Tsirelson's bound for a Bell operator with 4 + 3 observables

Hermitian operators Aᵢ on one system and Bⱼ on another all square to 1. Let E₀ be the least mean of H over all such operators and all states. Does the bound for numbers ±1 still hold?
  (a) H = A₁(B₁ + B₂) + A₂(B₁ − B₂ − B₃) + A₃(B₁ + B₂ + B₃) + A₄(B₁ − B₃)
  (b) H = A₁(B₁ + 2B₂) + A₂(2B₁ + 2B₂ + B₃) + A₃(2B₁ + B₂ − 2B₃) + A₄(B₁ + B₃)
  (c) H = A₁(2B₁ + 2B₂) + A₂(2B₁ − 2B₂ + 2B₃) + A₃(B₁ − 2B₂ − 2B₃) + A₄(B₁ − 2B₃)
  (d) H = A₁(B₁ + B₂) + A₂(B₁ − 2B₂ − B₃) + A₃(B₁ − B₂ + 2B₃) + A₄(B₁ + 2B₃)

Bounds are rounded outwards (lower ones down, upper ones up). Percentages come from the rounded numbers as printed.

(a) Write H = Σ AᵢCᵢ. With numbers ±1, the best A's give −Σ|Cᵢ|, and B₁ = 1 loses nothing. The signs of the B's give Σ|Cᵢ| = 6 for +++, 6 for ++−, 2 for +−+, 6 for +−−. So classically H ≥ −6.

For operators, with braces for anticommutators,
  C₁² = 2 + {B₁, B₂}
  C₂² = 3 − {B₁, B₂} − {B₁, B₃} + {B₂, B₃}
  C₃² = 3 + {B₁, B₂} + {B₁, B₃} + {B₂, B₃}
  C₄² = 2 − {B₁, B₃}
Weights are chosen roughly in proportion to 1/√⟨Cᵢ²⟩ at a numerical minimum of ⟨H⟩. The anticommutators cancel or fit into squares: W = 4C₁² + 3C₂² + 3C₃² + 4C₄² = 34 + 4{B₁, B₂} − 4{B₁, B₃} + 6{B₂, B₃} = 49 − [(1/3)(3B₁ − 4B₂ + 4B₃)² + (2/3)(B₂ − B₃)²] ≤ 49. As ⟨AᵢCᵢ⟩² ≤ ⟨Cᵢ²⟩, Cauchy–Schwarz gives ⟨H⟩² ≤ (1/4 + 1/3 + 1/3 + 1/4)·49 = 343/6, and E₀ ≥ −7√42/6 ≥ −7.5609.

In a singlet, spin components along unit vectors a and b have the mean product −a·b, so an Aᵢ along Cᵢ gives minus its length. With Pauli matrices Z and X, take B₁ = Z, B₂ = (5/13)Z + (12/13)X, B₃ = −(5/13)Z + (12/13)X. Then
  C₁ = (18/13)Z + (12/13)X, of length 6√13/13
  C₂ = Z − (24/13)X, of length √745/13
  C₃ = Z + (24/13)X, of length √745/13
  C₄ = (18/13)Z − (12/13)X, of length 6√13/13
and ⟨H⟩ ≤ −7.5273, which breaks the classical bound.

Hence −7.5609 ≤ E₀ ≤ −7.5273, a gap of 2.2% of the trial state's violation of the classical bound (7.5273 − 6 = 1.5273).

(b) The signs of the B's give Σ|Cᵢ| = 11 for +++, 11 for ++−, 5 for +−+, 5 for +−−. So classically H ≥ −11.

For operators,
  C₁² = 5 + 2{B₁, B₂}
  C₂² = 9 + 4{B₁, B₂} + 2{B₁, B₃} + 2{B₂, B₃}
  C₃² = 9 + 2{B₁, B₂} − 4{B₁, B₃} − 2{B₂, B₃}
  C₄² = 2 + {B₁, B₃}
Then W = C₁² + C₂² + C₃² + 2C₄² = 27 + 8{B₁, B₂} = 43 − [8(B₁ − B₂)²] ≤ 43. So ⟨H⟩² ≤ (1 + 1 + 1 + 1/2)·43 = 301/2, and E₀ ≥ −√602/2 ≥ −12.2679.

Take B₁ = Z, B₂ = Z, B₃ = X. Then
  C₁ = 3Z, of length 3
  C₂ = 4Z + X, of length √17
  C₃ = 3Z − 2X, of length √13
  C₄ = Z + X, of length √2
and ⟨H⟩ = −3 − √2 − √13 − √17 ≤ −12.1428, which breaks the classical bound.

Hence −12.2679 ≤ E₀ ≤ −12.1428, a gap of 11% of the trial state's violation of the classical bound (12.1428 − 11 = 1.1428).

(c) The signs of the B's give Σ|Cᵢ| = 10 for +++, 10 for ++−, 8 for +−+, 10 for +−−. So classically H ≥ −10.

For operators,
  C₁² = 8 + 4{B₁, B₂}
  C₂² = 12 − 4{B₁, B₂} + 4{B₁, B₃} − 4{B₂, B₃}
  C₃² = 9 − 2{B₁, B₂} − 2{B₁, B₃} + 4{B₂, B₃}
  C₄² = 5 − 2{B₁, B₃}
Then W = 3C₁² + 2C₂² + 2C₃² + 2C₄² = 76. So ⟨H⟩² ≤ (1/3 + 1/2 + 1/2 + 1/2)·76 = 418/3, and E₀ ≥ −11.8040.

Take B₁ = Z, B₂ = −(5/13)Z − (12/13)X, B₃ = −(4/5)Z + (3/5)X. Then
  C₁ = (16/13)Z − (24/13)X, of length 8√13/13
  C₂ = (76/65)Z + (198/65)X, of length 2√11245/65
  C₃ = (219/65)Z + (42/65)X, of length 3√221/13
  C₄ = (13/5)Z − (6/5)X, of length √205/5
and ⟨H⟩ ≤ −11.7758, which breaks the classical bound.

Hence −11.8040 ≤ E₀ ≤ −11.7758, a gap of 1.6% of the trial state's violation of the classical bound (11.7758 − 10 = 1.7758).

(d) The signs of the B's give Σ|Cᵢ| = 9 for +++, 5 for ++−, 9 for +−+, 5 for +−−. So classically H ≥ −9.

For operators,
  C₁² = 2 + {B₁, B₂}
  C₂² = 6 − 2{B₁, B₂} − {B₁, B₃} + 2{B₂, B₃}
  C₃² = 6 − {B₁, B₂} + 2{B₁, B₃} − 2{B₂, B₃}
  C₄² = 5 + 2{B₁, B₃}
Then W = 6C₁² + 3C₂² + 2C₃² + 2C₄² = 52 − 2{B₁, B₂} + 5{B₁, B₃} + 2{B₂, B₃} = 63 − [(2B₁ + B₂ − 2B₃)² + (B₁ − B₃)²] ≤ 63. So ⟨H⟩² ≤ (1/6 + 1/3 + 1/2 + 1/2)·63 = 189/2, and E₀ ≥ −3√42/2 ≥ −9.7212.

Take B₁ = Z, B₂ = −(5/13)Z − (12/13)X, B₃ = (12/13)Z − (5/13)X. Then
  C₁ = (8/13)Z − (12/13)X, of length 4√13/13
  C₂ = (11/13)Z + (29/13)X, of length √962/13
  C₃ = (42/13)Z + (2/13)X, of length 2√442/13
  C₄ = (37/13)Z − (10/13)X, of length √1469/13
and ⟨H⟩ ≤ −9.6779, which breaks the classical bound.

Hence −9.7212 ≤ E₀ ≤ −9.6779, a gap of 6.4% of the trial state's violation of the classical bound (9.6779 − 9 = 0.6779).